Rydberg blockade on an 8×7 array, at detuning Δ = 1.5

56 atoms sit on a square grid of spacing 1:
  1  2  3  4  5  6  7
  8  9 10 11 12 13 14
 15 16 17 18 19 20 21
 22 23 24 25 26 27 28
 29 30 31 32 33 34 35
 36 37 38 39 40 41 42
 43 44 45 46 47 48 49
 50 51 52 53 54 55 56
A radius of 1.2 blockades 97 pairs. No such pair may be doubly excited. In units of half the Rabi frequency, H = −Σ σˣᵢ − Δk on the allowed configurations, where k counts excited atoms and Δ = 1.5. Bound the lowest energy E₀.

Bounds, including those on Hψ/ψ, ⟨k⟩ and the cliques' levels, are rounded outwards (lower ones down, upper ones up). Widths come from the printed bounds.

Keeping the blockade only inside the cliques {1,8}, {2,3}, {4,5}, {6,13}, {7,14}, {9,10}, {11,12}, {15,22}, {16,17}, {18,19}, {20,21}, {23,30}, {24,31}, {25,32}, {26,27}, {28,35}, {29,36}, {33,34}, {37,44}, {38,45}, {39,40}, {41,42}, {43,50}, {46,53}, {47,54}, {48,49}, {51,52}, {55,56} enlarges the space, which can only lower the energy. Each clique is then a superatom whose drive grows as √size, with lowest level −(1.5 + √(2.25 + 4×2))/2 > −2.351, so E₀ ≥ −28×2.351 = −65.828. Keeping it inside the larger parts {1…18}, {19…37} and {38…56}, with 3249, 5364 and 4899 states, certified diagonalization gives E₀ ≥ −18.070 − 20.051 − 20.032 = −58.153.

Off-diagonal elements are ≤ 0, so E₀ ≥ min Hψ/ψ for any ψ > 0 (Barta). The N(k) configurations with k excitations leave at most F(k) atoms free to be excited. Take ψ = 1.17ᵏ. Then Hψ/ψ (last column) is lowest for an excited set that leaves the most free:
k | N | F | −k/1.17 − 1.5k − 1.17F ≥
0 | 1 | 56 | −65.52
1 | 56 | 53 | −64.37
2 | 1443 | 50 | −63.21
3 | 22,732 | 48 | −63.23
4 | 245,378 | 46 | −63.24
5 | 1,928,358 | 43 | −62.09
6 | 11,445,674 | 41 | −62.1
7 | 52,550,366 | 39 | −62.12
8 | 189,681,689 | 37 | −62.13
9 | 544,326,536 | 35 | −62.15
10 | 1,251,624,393 | 33 | −62.16
11 | 2,318,651,470 | 31 | −62.18
12 | 3,473,684,207 | 29 | −62.19
13 | 4,219,885,166 | 27 | −62.21
14 | 4,165,249,968 | 25 | −62.22
15 | 3,346,416,912 | 23 | −62.24
16 | 2,192,599,064 | 21 | −62.25
17 | 1,174,566,340 | 19 | −62.26
18 | 516,259,983 | 17 | −62.28
19 | 187,078,734 | 15 | −62.29
20 | 56,230,556 | 13 | −62.31
21 | 14,111,434 | 11 | −62.32
22 | 2,973,391 | 10 | −63.51
23 | 527,264 | 8 | −63.52
24 | 78,338 | 6 | −63.54
25 | 9568 | 4 | −63.55
26 | 912 | 3 | −64.74
27 | 60 | 1 | −64.75
28 | 2 | 0 | −65.94
So this ψ gives E₀ ≥ −65.94. From above, ψ = 3ᵏ weights the rows by N×9ᵏ, mostly k = 20 (2.0%), k = 21 (4.6%), k = 22 (8.7%), k = 23 (13.9%), k = 24 (18.5%), k = 25 (20.4%), k = 26 (17.5%), k = 27 (10.3%) and k = 28 (3.1%). The unrounded weights give ⟨k⟩ ≥ 24.400, so E₀ ≤ −(1.5 + 2/3)⟨k⟩ ≤ −52.86.

Now let ψ be any function of k. Barta gives E₀ ≥ −62.6 if every ratio r(k) = ψ(k+1)/ψ(k) has F(k)r(k) ≤ 62.6 − 1.5k − k/r(k−1). Rounding each down:
  r(0) = 62.6/56 → 1.117
  r(1) = (62.6 − 1.5 − 1/1.117)/53 → 1.135
  r(2) = (62.6 − 3 − 2/1.135)/50 → 1.156
  r(3) = (62.6 − 4.5 − 3/1.156)/48 → 1.156
  then 1.155, 1.18, 1.183, 1.184, 1.184, 1.185, 1.186, 1.187, 1.189, 1.191, 1.193, 1.196, 1.201, 1.207, 1.216, 1.231, 1.257, 1.308, 1.278, 1.262, 1.263, 1.326, 1.33, 1.799
and finally 62.6 − 42 − 28/1.799 ≈ 5.0 ≥ 0. This is a tridiagonal eigenproblem with squared off-diagonals (k+1)F(k) = 56, 106, 150, 192, 230, 258, 287, 312, 333, 350, 363, 372, 377, 378, 375, 368, 357, 342, 323, 300, 273, 242, 230, 192, 150, 104, 81, 28. Rayleigh's upper bound replaces F(k) by its mean (k+1)N(k+1)/N(k), giving 56, 103, 142, 173, 196, 214, 225, 231, 232, 230, 224, 216, 205, 193, 181, 168, 155, 142, 131, 120, 111, 102, 93.8, 85.6, 76.3, 64.4, 48.0, 26.1.

Barta's and Rayleigh's bounds, each optimized separately, with parameters counted after symmetry and widths relative to the 10.89 that driving provably gains below −42:
  ψ(k), from the two tridiagonal eigenvalues (28 parameters, 0.3 s): [−62.60, −52.89], 89%
The larger parts do better from below, and narrow that to [−58.153, −52.89], 48%.

Elsewhere ψ(k) gives [−12.20, −11.47] at Δ = −4, [−37.48, −29.10] at Δ = 0, [−73.15, −65.33] at Δ = 2 and [−561.45, −561.29] at Δ = 20. For large Δ the ends approach −28Δ − 28/Δ and −28Δ − 26.1/Δ.